Blume–Emery–Griffiths model on the body-centred tetragonal lattice, with J₁, J₂, K₁ and D

The infinite body-centred tetragonal lattice consists of the integer points (x, y, z) with all three coordinates even or all odd, with metric R² = x² + y² + 3z². Each site has a spin S = 0 or ±1, and H = Σ J SᵢSⱼ + Σ K Sᵢ²Sⱼ² + Σ D Sᵢ², counting each pair once, with couplings labelled by symmetry class.

class | R² | example | pairs per site
1 | 4 | (0,0,0) to (2,0,0) | 2
2 | 5 | (0,0,0) to (1,1,1) | 4

Bound the ground-state energy per site, E₀, for (J₁, J₂, K₁, D) = (4, −3, 3, 3), (3, 1, 3, −1), (−5, −4, 3, 1) and (4, 1, 4, 4).

With spatial averages Q = ⟨S²⟩, C = ⟨SᵢSⱼ⟩ and X = ⟨Sᵢ²Sⱼ²⟩, the energy per site is E = 2J₁C₁ + 4J₂C₂ + 2K₁X₁ + DQ. An inequality that holds in every state of a small cluster can be averaged over all the cluster's symmetry images. That makes it a linear constraint on these moments in any configuration, periodic or not. Below, a, b, c, … are the values on a cluster's sites, in order, and brackets give the classes of their pairs. Each step adds a constraint that the last optimum violates, and minimizes E again. The steps were picked from a wider search, with the final certificate known.

For (4, −3, 3, 3), E = 3Q + 8C₁ − 12C₂ + 6X₁. Term by term, E ≥ −20 at the moments (Q, C₁, C₂, X₁) = (0, −1, 1, 0).
On the pair a (0,0,0), b (1,1,1) [in class 2], the integer N = b−a has ⟨N⟩ = 0 and ⟨N²⟩ = 2Q − 2C₂, so N(N−1) ≥ 0 gives L₁ = Q − C₂ ≥ 0. It was −1 at the last optimum; now linear programming gives E ≥ −17 at (1, −1, 1, 0).
On (0,0,0), (2,0,0) [in class 1], ab + a²b² ≥ 0 in all 3² states, so L₂ = C₁ + X₁ ≥ 0. It was −1; now E ≥ −11 at (1, −1, 1, 1).
On the triangle a (0,0,0), b (2,0,0), c (1,1,1) [ab in class 1; ac, bc in 2], (a+b−2c)(a+b−2c−1) ≥ 0 gives L₃ = 3Q + C₁ − 4C₂ ≥ 0. It was −2; now E ≥ −6 at (1, 0, 3/4, 0).
On the sites of L₂, −a² − b² + a²b² ≥ −1 in all 3² states, so L₄ = 1 − 2Q + X₁ ≥ 0. It was −1; now E ≥ −5 at (1, −1, 1/2, 1).
On the sites of L₃, a² + b² + ab − ac − bc − a²b² ≥ 0 in all 3³ states, so L₅ = 2Q + C₁ − 2C₂ − X₁ ≥ 0. It was −1; now E ≥ −17/5 at (3/5, −1/5, 2/5, 1/5).
On the sites of L₃, 2c² + ab − 2ac − 2bc + a²b² ≥ 0 in all 3³ states, so L₆ = 2Q + C₁ − 4C₂ + X₁ ≥ 0. It was −2/5; now E ≥ −8/3 at (2/3, −1/3, 1/3, 1/3).
On the tetrahedron a (0,0,0), b (2,0,0), c (1,−1,1), d (1,1,1) [ab, cd in 1; ac, ad, bc, bd in 2], N = a+b−c−d has ⟨N⟩ = 0 and ⟨N²⟩ = 4Q + 4C₁ − 8C₂, so N(N−1) ≥ 0 gives L₇ = Q + C₁ − 2C₂ ≥ 0. It was −1/3; now E ≥ −3/2 at (1/2, 0, 1/4, 0).
The certificate is E + 3/2 = 2L₂ + (3/2)L₄ + 6L₇ + (5/2)X₁, in which no term is negative. From above, a search of periodic cells suggests S = +1 where x − y ≡ 0 mod 4; otherwise S = 0 (2-site cell). Per cell SᵢSⱼ sums to 0 over 4 and 2 over 8 pairs, which matches the optimum, so E₀ = −3/2.
Relative to the ordering energy (a uniformly random configuration’s energy minus this one’s), 14/3 + 3/2 = 37/6, the gap went 300%, 251%, 154%, 73%, 57%, 31%, 19%, 0, and dropping one constraint reopens it to 32% (L₂), 24% (L₄) or 19% (L₇). For general couplings the multipliers are 2J₁ + 2J₂ on L₂, (−2J₂ − D)/2 on L₄, −2J₂ on L₇ and (4K₁ + D − 4J₁ − 2J₂)/2 on X₁. Varying K₁ alone, the proof holds for K₁ ≥ 7/4. Below 7/4 the structure is beaten by S = −1 where x − y ≡ 0 mod 4; otherwise S = +1 (2-site cell), with moments (1, −1, 0, 1).

For (3, 1, 3, −1), E = −Q + 6C₁ + 4C₂ + 6X₁. With L₁ to L₇, E ≥ −5 at (1, −1, −1, 1).
On the sites of L₃, 2c² + ab + 2ac + 2bc + a²b² ≥ 0 in all 3³ states, so L₈ = 2Q + C₁ + 4C₂ + X₁ ≥ 0. It was −2; now E ≥ −3 at (1, −1, −1/2, 1).
On the sites of L₃, a² + b² + ab + ac + bc − a²b² ≥ 0 in all 3³ states, so L₉ = 2Q + C₁ + 2C₂ − X₁ ≥ 0. It was −1; now E ≥ −2 at (2/3, −1/3, −1/3, 1/3).
On the tetrahedron a (0,0,0), b (2,0,0), c (1,−1,1), d (1,1,1), add these lines, whose means follow the arrows:
  a² + b² + c² + d² → 4Q
  2(ab + cd) → 4C₁
  2(ac + ad + bc + bd) → 8C₂
Over 3⁴ states the least sum is 0, so L₁₀ = Q + C₁ + 2C₂ ≥ 0. It was −1/3; now E ≥ −3/2 at (1/2, 0, −1/4, 0).
The certificate is E + 3/2 = 4L₂ + (3/2)L₄ + 2L₁₀ + (1/2)X₁. Take S = −1 where x + y + z ≡ 0 mod 4; S = +1 for 1; otherwise S = 0 (4-site cell). Per cell SᵢSⱼ sums to 0 over 8 and −4 over 16 pairs, which matches the optimum, so E₀ = −3/2.
Relative to the ordering energy, 2 + 3/2 = 7/2, the gap went 100%, 43%, 14%, 0, and dropping one constraint reopens it to 57% (L₂), 43% (L₄) or 14% (L₁₀). The simpler choice of S = −1 where x − y ≡ 0 mod 4; otherwise S = +1 (2-site cell) has moments (1, −1, 0, 1), so the certificate's nonzero term is X₁ = 1, and it lies (1/2)·1 = 1/2 above the lower bound.

For (−5, −4, 3, 1), E = Q − 10C₁ − 16C₂ + 6X₁. With L₁ to L₁₀, E ≥ −19 at (1, 1, 1, 1).
The certificate is E + 19 = 13L₁ + 6L₄ + 10(1 − C₁) + 3(1 − C₂). Take S = −1 everywhere. Per cell SᵢSⱼ sums to 2 over 2 and 4 over 4 pairs, which matches the optimum, so E₀ = −19.
Relative to the ordering energy, 10/3 + 19 = 67/3, dropping one constraint reopens the gap to 9.0% (L₄). Dropping just L₁ costs nothing. For general couplings the multipliers are 4K₁ + D on L₁, 2K₁ on L₄, −2J₁ on (1 − C₁) and −4J₂ − 4K₁ − D on (1 − C₂). Varying D alone, the proof holds for −12 ≤ D ≤ 4.

For (4, 1, 4, 4), E = 4Q + 8C₁ + 4C₂ + 8X₁. With L₁ to L₁₀, E ≥ 0 at (0, 0, 0, 0).
The certificate is E = 6L₂ + 2L₁₀ + 2Q + 2X₁. Take S = 0 everywhere. Per cell SᵢSⱼ sums to 0 over 2 and 0 over 4 pairs, which matches the optimum, so E₀ = 0.
Relative to the ordering energy, 56/9, dropping one constraint reopens the gap to 32% (L₂). Dropping just L₁₀ costs nothing. As C₁ = L₂ − X₁, any configuration within ε of E₀ has −(1/2)ε ≤ C₁ ≤ (1/6)ε.

The searches whose results were kept took 0.5 s.